A Peierls distortion of the spinless t–V model on a chain with four-rings and six sites per cell at n = 1/2

Spinless fermions move on an infinite one-dimensional lattice with sites A, B, C, D, E and F in each cell. Each cell's bonds, with the far end's cell offset in brackets, are of three types:
  α: A–C, B–D
  β: B–C, C–B(1)
  γ: B–E, C–F, B–E(1), F–C(1)
Coordination numbers are 1 for A and D, 5 for B and C, and 2 for E and F.

  H = Σ_bonds [−t T_ij + V q_i q_j],

with T_ij = c†_i c_j + h.c. and q_i = n_i − ½. Here t = 1 and V = 2. There are n = 1/2 fermions per site, or 3 per cell, and e is the ground-state energy per site. A static distortion multiplies t by 1 + u on B–E and C–F, and by 1 − u on B–E(1) and F–C(1), at an elastic cost Ku² per site, with |u| ≤ 1. For which K does the minimum of Φ = e(u) + Ku² provably lie at u ≠ 0, and where?

Bounds on e, Φ and |u| are rounded outwards (lower ones down, upper ones up), and the limits on K down. Gaps come from the printed numbers.

Lower bounds come from Anderson's argument. In a symmetry-averaged state equivalent terms have equal means, so one cell of H has the same mean as any cluster operator h with the same total coefficient for each type of term. That mean is at least the lowest level of h over all particle numbers. The equivalent sites are A ~ D, B ~ C and E ~ F. At u ≠ 0 only the symmetries that keep the distortion count, so some types split. The coefficients are optimized on the sites C0 B1 C1 D1 E1 E2, and then on C0 F0 A1 B1 C1 D1 E1 F1 B2 C2 D2 E2 E3, in 3 s a point. Sites are named by position, so B1 is site B of cell 1. Upper bounds are from matrix-product states of bond dimension up to 56. The gap between the two is given relative to the energy 0.8989 that the undistorted trial state gains over uncorrelated sites, filled at random. These have energy 0.

At u = 0, with sites numbered from 1 as listed, the coefficients on six sites round to
  h = −2 T_24 − 2(T_12 + T_23)/2 − 4(T_25 + T_26)/2 + 4 q_2 q_4 + 4(q_1 q_2 + q_2 q_3)/2 + 8(q_2 q_5 + q_2 q_6)/2.
With 0, 1, 2, … fermions the lowest levels are about 4.00, −5.772, −5.21, −4.80, −5.21, −5.772, 4.00. The proved minimum gives e ≥ −5.7721/6 ≥ −0.9621.

At u = 0.5, the coefficients on six sites round to
  h = −2 T_24 − T_23 − 3 T_25 − T_26 − T_12 + 4 q_2 q_4 + 2 q_2 q_3 + 4 q_2 q_5 + 4 q_2 q_6 + 2 q_1 q_2.
The levels are about 4.00, −5.978, −5.44, −5.06, −5.44, −5.978, 4.00. The proved minimum gives e ≥ −5.9777/6 ≥ −0.9963.

The table's other lower bounds, including all those on 13 sites, come from separate certificates that are not shown. Unless stated otherwise, what follows uses the better lower bound in each row.
u | lower bound, 6 sites | lower bound, 13 sites | upper bound | gap
0 | −0.9621 | −0.9062 | −0.8989 | 0.81%
0.1 | −0.9634 | −0.9076 | – | –
0.2 | −0.9676 | −0.9116 | −0.9045 | 0.79%
0.3 | −0.9746 | −0.9183 | −0.9113 | 0.78%
0.4 | −0.9842 | −0.9276 | −0.9209 | 0.75%
0.5 | −0.9963 | −0.9394 | −0.9329 | 0.72%
0.6 | −1.0110 | −0.9535 | −0.9474 | 0.68%
0.8 | −1.0471 | −0.9884 | −0.9831 | 0.59%
1 | −1.0915 | −1.0315 | – | –

The lattice distorts if some trial state has Φ below the lower bound at u = 0:
  u = 0.2: −0.9045 is too high
  u = 0.3: (−0.9062 + 0.9113)/0.3² proves it for K < 0.056
  u = 0.4: (−0.9062 + 0.9209)/0.4² proves it for K < 0.091
  u = 0.5: (−0.9062 + 0.9329)/0.5² proves it for K < 0.106
  u = 0.6: (−0.9062 + 0.9474)/0.6² proves it for K < 0.114
  u = 0.8: (−0.9062 + 0.9831)/0.8² proves it for K < 0.120
So u ≠ 0 for every K < 0.120. The bound from six sites would reach K < 0.032. If the trial energy at u = 0 were exact, the limit would be 0.140.

A symmetry reverses u, and e is concave in u since H is linear in it. So between grid points e lies above the chords of the lower bounds. At K = 0.096 the best trial state has Φ ≤ −0.9831 + 0.096 × 0.8² ≤ −0.9216.
range of u | slope of the chord | Φ is at least | verdict
0 to 0.1 | −0.014 | −0.9068 | excluded
0.1 to 0.2 | −0.04 | −0.9078 | excluded
0.2 to 0.3 | −0.067 | −0.9097 | excluded
0.3 to 0.4 | −0.093 | −0.9123 | excluded
0.4 to 0.5 | −0.118 | −0.9154 | excluded
0.5 to 0.6 | −0.141 | −0.9190 | excluded
0.6 to 0.8 | −0.1745 | −0.9270 | possible
0.8 to 1 | −0.2155 | −0.9355 | possible
Solving for the crossings, and rounding outwards, leaves 0.64 ≤ |u| ≤ 1.

At K = 0.066, u = 0.8 gives Φ ≤ −0.9408, which leaves 0.72 ≤ |u| ≤ 1. At K = 0.2, u = 0 gives Φ ≤ −0.8989, which leaves |u| ≤ 0.34. At K = 0.6, u = 0 gives Φ ≤ −0.8989, which leaves |u| ≤ 0.13.